Free energy of the hard-core lattice gas on the fluorite net

The infinite fluorite net has sites A, B and C in each cell (x,y,z). The bonds are A–B, A–B(−1,0,0), A–B(0,−1,0), A–B(0,0,−1), B–C, B–C(−1,0,0), B–C(0,−1,0), B–C(0,0,−1) and their translates, where a bare letter means cell 0. Each site holds n = 0 or 1 particles. The Boltzmann weight has a factor (1 − nᵢnⱼ) for each bond and (1/4)^nᵢ for each site. Z sums these weights on a box of N sites with free boundaries. Bound p = lim (ln Z)/N, which is −βf per site.

Bounds are rounded outwards (lower ones down, upper ones up), and the gaps between them come from the printed numbers.

Give the states 0, 1 independent probabilities (4/5, 1/5) on A and C; (1, 0) on B, which breaks no exclusion. By Gibbs–Bogoliubov, p is at least any state's entropy plus its mean log weight, here 0.3336 + (2/15) ln(1/4), so p ≥ 0.1487.

Order the sites by z, then y, then x, then letter, and write the weight as a product of one factor W per site, which depends on that site and on a few earlier ones, its shield. Summing over the last site turns its W into a number R(shield), and so on backwards, so each site multiplies Z by between min R and max R. Moving a positive factor from some sites in one W to their translates in another leaves p unchanged, and can make R more even. Each site is numbered 0, and its shield 1, 2, … is the first k of its list, but always includes those before the semicolon, with which it interacts.
A: B(−1,0,0), B(0,−1,0), B(0,0,−1); C(−1,0,0), C(0,−1,0), C(0,0,−1), B(1,−1,0), B(0,1,−1), B(1,0,−1), C(1,−1,0), C(0,1,−1), C(1,0,−1)
B: A, C(−1,0,0), C(0,−1,0), C(0,0,−1); B(1,−1,0), B(0,1,−1), B(1,0,−1), C(1,−1,0), C(0,1,−1), C(1,0,−1), C(−1,1,−1), B(1,1,−1)
C: B; C(1,−1,0), C(0,1,−1), C(1,0,−1), B(1,1,−1), B(2,−1,0), B(0,2,−1), B(1,−1,0), B(0,1,−1), B(2,0,−1), B(1,0,−1), C(−1,0,0)
States that break an exclusion within the shield cannot occur, and are left out.

With nothing moved, only the sites that interact with site 0 matter.
A: W = (1 − n₀n₁)(1 − n₀n₂)(1 − n₀n₃) · (1/4)^n₀, so R(000) = 1 + 1/4 = 5/4, and otherwise R = 1.
B: W = (1 − n₀n₁)(1 − n₀n₂)(1 − n₀n₃)(1 − n₀n₄) · (1/4)^n₀, so R(0000) = 1 + 1/4 = 5/4, and otherwise R = 1.
C: W = (1 − n₀n₁) · (1/4)^n₀, so R(0) = 1 + 1/4 = 5/4, R(1) = 1.
Hence 1 × 1 × 1 ≤ e^(3p) ≤ 5/4 × 5/4 × 5/4, and 0.000 ≤ p ≤ 0.224.

At k = 1, move factors from 1 of A to 0 of B; 2 of A to 0 of B; 3 of A to 0 of B and 1 of C to 0 of B.
A: W = (1 − n₀n₁)(1 − n₀n₂)(1 − n₀n₃) · (1/4)^n₀ · (12/11)^(n₁ + n₂ + n₃), so R(000) = 1 + 0.250 = 1.250, R(001) = R(010) = R(100) = 1.091, R(011) = R(101) = R(110) = 1.190, R(111) = 1.298.
B: W = (1 − n₀n₁)(1 − n₀n₂)(1 − n₀n₃)(1 − n₀n₄) · (1/4)^n₀ · (11/12)^(3n₀) · (4/5)^n₀, so R(0000) = 1 + 0.154 = 1.154, and otherwise R = 1.000.
C: W = (1 − n₀n₁) · (1/4)^n₀ · (5/4)^n₁, and R = 1 + 1/4 = 5/4 always.
Hence, rounding outwards, 1.090 × 1.000 × 5/4 ≤ e^(3p) ≤ 1.299 × 1.155 × 5/4, and 0.103 ≤ p ≤ 0.210.

Next, arbitrary moved factors are optimized for each side separately, the lower one by a local search. The upper bound is then the Markov entropy decomposition, which replaces the entropy per site by that of a site given its shield. Gaps are relative to Δ ≈ 0.165, the midpoint of the best bounds.
k | shield states | p ≥ | p ≤ | gap/Δ | time
1 | 26 | 0.159 | 0.190 | 19% | 0.2 s
2 | 28 | 0.159 | 0.184 | 15% | 0.2 s
3 | 32 | 0.160 | 0.184 | 15% | 0.2 s
4 | 44 | 0.161 | 0.179 | 11% | 0.2 s
6 | 93 | 0.1630 | 0.1690 | 3.6% | 0.3 s
8 | 255 | 0.1632 | 0.1657 | 1.5% | 0.5 s
10 | 706 | 0.1639 | 0.1655 | 0.97% | 1 s
12 | 1,763 | 0.16446 | 0.16536 | 0.55% | 4 s

Adding C(−1,0,0) for A and C(1,0,−1) for C at k = 4 divides the gap by 1.3. The Bethe approximation, 0.16446, is not excluded by the bounds. At k = 8, the upper bound is 0.224 with nothing moved, 0.1898 with one-site factors, 0.1667 with pairs, 0.1659 with triples and 0.1657 with four-site factors, as with all factors.

The local distribution that attains the k = 12 upper bound has, uncertified, ⟨nᵢ⟩ = 0.127, against 0.133 in the product state. With the weight (1/4)^(nᵢ) changed to w^(nᵢ), the bounds on p are these.
w | product state ≥ | k = 8 ≥ | k = 8 ≤
1/10 | 0.063 | 0.07921 | 0.07974
1/6 | 0.102 | 0.1194 | 0.1208
1/5 | 0.121 | 0.1375 | 0.1394
1/4 | 0.148 | 0.1632 | 0.1657
1/3 | 0.191 | 0.2034 | 0.2062
2/5 | 0.224 | 0.2337 | 0.2366
3/5 | 0.313 | 0.3178 | 0.3202